Five strictly correlated electrons in a dome-shaped dot

In the continuous plane, five electrons have a density ρ ∝ (1 − r²/4) for r < 2. Pairs at distance d repel with w = 1/d. V is the least mean repulsion of any plan, a joint distribution of the 5 positions with density ρ.

Bounds on V and on integrals are rounded outwards (lower ones down, upper ones up), and percentages come from the printed numbers unless stated otherwise. The tangent's constant term is rounded down.

For a closed-form bound, project each position stereographically to a unit vector X in three dimensions, with r = 1 on the equator. Then 1/d = cc′/|X − X′| for c² = 2/(1 + r²). By its tangent in |X − X′|² near 1.6², 1/|X − X′| is at least 0.6933 + 0.2441 X·X′. The pair sums are squares of Σc and ΣcX less self-terms, and a mean square is at least the squared mean. With ∫ρc ≥ 4.926, ∫ρc² ≤ 5.060 and |∫ρcX| ≥ 0.47, this gives V ≥ ½[0.6933(4.926² − 5.060) + 0.2441(0.47² − 5.060)] ≥ 6.06.

Upper bounds. The mean number N(r) within r is 1, 2, … at r = 0.650, 0.950, 1.21, 1.49. Cut ρ into 2000 thin annuli of equal weight, deal them into 400 equally likely configurations, optimize each one's angles and rotate it at random. Placing electrons at N(r) = t, 1 + t, 2 + t, … for 0 < t < 1 gives V ≤ 6.3482, the zigzag t, 2 − t, 2 + t, 4 − t, 4 + t gives 6.2898, and annealing the deal gives 6.2795 (4 s).

Lower bounds. Suppose w ≥ g = u(r) + u(r′) + Σ_{l≤L} K_l(r, r′) cos lθ at all radii and mutual angles θ, where each kernel K_l is positive semidefinite. Summed over all pairs and self-pairs, its term is a sum of squared multipole moments, which average at least those of ρ (zero for l > 0). So V ≥ 4∫ρu + ½∬ρρK₀ − ½Σ∫ρK_l(r, r). A semidefinite program finds g in 16 radial splines, and interval arithmetic checks it everywhere, lowering it slightly where needed. Gaps to the best plan are relative to its repulsion:
L | unknowns | V ≥ | gap | time | g at r = r′ = 1.1
0 | 136 | 5.0292 | 20% | 4 s | 0.455
1 | 272 | 6.0719 | 3.3% | 5 s | 0.632 + 0.227 cos θ
2 | 408 | 6.2589 | 0.33% | 6 s | 0.718 + 0.339 cos θ + 0.076 cos 2θ
3 | 544 | 6.2717 | 0.12% | 9 s | 0.750 + 0.385 cos θ + 0.108 cos 2θ + 0.018 cos 3θ
4 | 680 | 6.2721 | 0.12% | 9 s | 0.750 + 0.386 cos θ + 0.108 cos 2θ + 0.017 cos 3θ
Terms of g under 0.0005 in size are left out.

So 6.2721 ≤ V ≤ 6.2795. What follows is uncertified. In the best plan, multipole fluctuations account for 9% of the unrounded gap (l = 0), 30% (l = 1), 3% (l = 2), 11% (l = 3) and 5% (l = 4). The rest is any other l, w − g on the plan's pairs, and discretization.

The bound's derivative approximates the Kantorovich potential v = δV/δρ; a trap −v would balance the repulsion. The last three columns are averages over the best plan, for an electron at r and for the count within r:
r | N(r) | ρ | v − v(1.8) | r² × outward force | distance to nearest neighbour | count's variance
0.28 | 0.19 | 0.78 | 1.72 | 0.04 | 1.2 | 0.16
0.5 | 0.61 | 0.75 | 1.57 | 0.23 | 1.2 | 0.24
0.68 | 1.09 | 0.70 | 1.38 | 0.57 | 1.2 | 0.08
0.82 | 1.54 | 0.66 | 1.20 | 0.93 | 1.2 | 0.25
0.96 | 2.04 | 0.61 | 1.01 | 1.25 | 1.2 | 0.49
1.1 | 2.57 | 0.56 | 0.823 | 1.59 | 1.3 | 0.37
1.2 | 2.95 | 0.51 | 0.690 | 1.84 | 1.3 | 0.09
1.3 | 3.33 | 0.46 | 0.561 | 2.12 | 1.3 | 0.25
1.5 | 4.04 | 0.35 | 0.318 | 2.61 | 1.4 | 0.38
1.6 | 4.35 | 0.29 | 0.205 | 2.81 | 1.4 | 0.23
1.8 | 4.82 | 0.15 | 0 | 3.11 | 1.6 | 0.15

How closely the rounded series for g follow w at r = r′ = 1.1:
θ | w | L = 1 | L = 2 | L = 4
15° | 3.482 | 0.851 | 1.111 | 1.228
30° | 1.756 | 0.829 | 1.050 | 1.138
45° | 1.188 | 0.793 | 0.958 | 1.011
60° | 0.909 | 0.746 | 0.850 | 0.872
75° | 0.747 | 0.691 | 0.740 | 0.744
90° | 0.643 | 0.632 | 0.642 | 0.642
105° | 0.573 | 0.573 | 0.564 | 0.569
120° | 0.525 | 0.519 | 0.511 | 0.520
150° | 0.471 | 0.435 | 0.462 | 0.470
180° | 0.455 | 0.405 | 0.455 | 0.455

Each program's dual is a relaxed pair distribution. In any plan 5 + 2⟨Σ_{i<j} cos lθ⟩ is a mean square, but these distributions need to keep it nonnegative only for l ≤ L:
l | L = 1 | L = 2 | L = 4 | plan
1 | 0.2 | 0.3 | 0.4 | 0.4
2 | −12 | 0.3 | 0.4 | 0.4
3 | 17 | −6 | 0.4 | 0.7
4 | 14 | 20 | 11 | 9
5 | −8 | 2.5 | 5 | 9
6 | 4 | 6 | 6 | 3

Some of the plan's configurations, as radii and angles from the outermost, with their repulsion before rounding:
1.5 at 0°, 1.2 at 95°, 1.2 at 267°, 1.0 at 181°, 0.20 at 6°: repulsion 6.30
1.7 at 0°, 1.3 at 103°, 1.2 at 271°, 0.84 at 186°, 0.35 at 19°: repulsion 6.24
1.6 at 0°, 1.5 at 117°, 0.96 at 282°, 0.83 at 195°, 0.45 at 51°: repulsion 6.30
1.6 at 0°, 1.5 at 125°, 0.91 at 285°, 0.76 at 198°, 0.54 at 59°: repulsion 6.32
1.8 at 0°, 1.3 at 135°, 1.0 at 212°, 0.69 at 296°, 0.62 at 61°: repulsion 6.26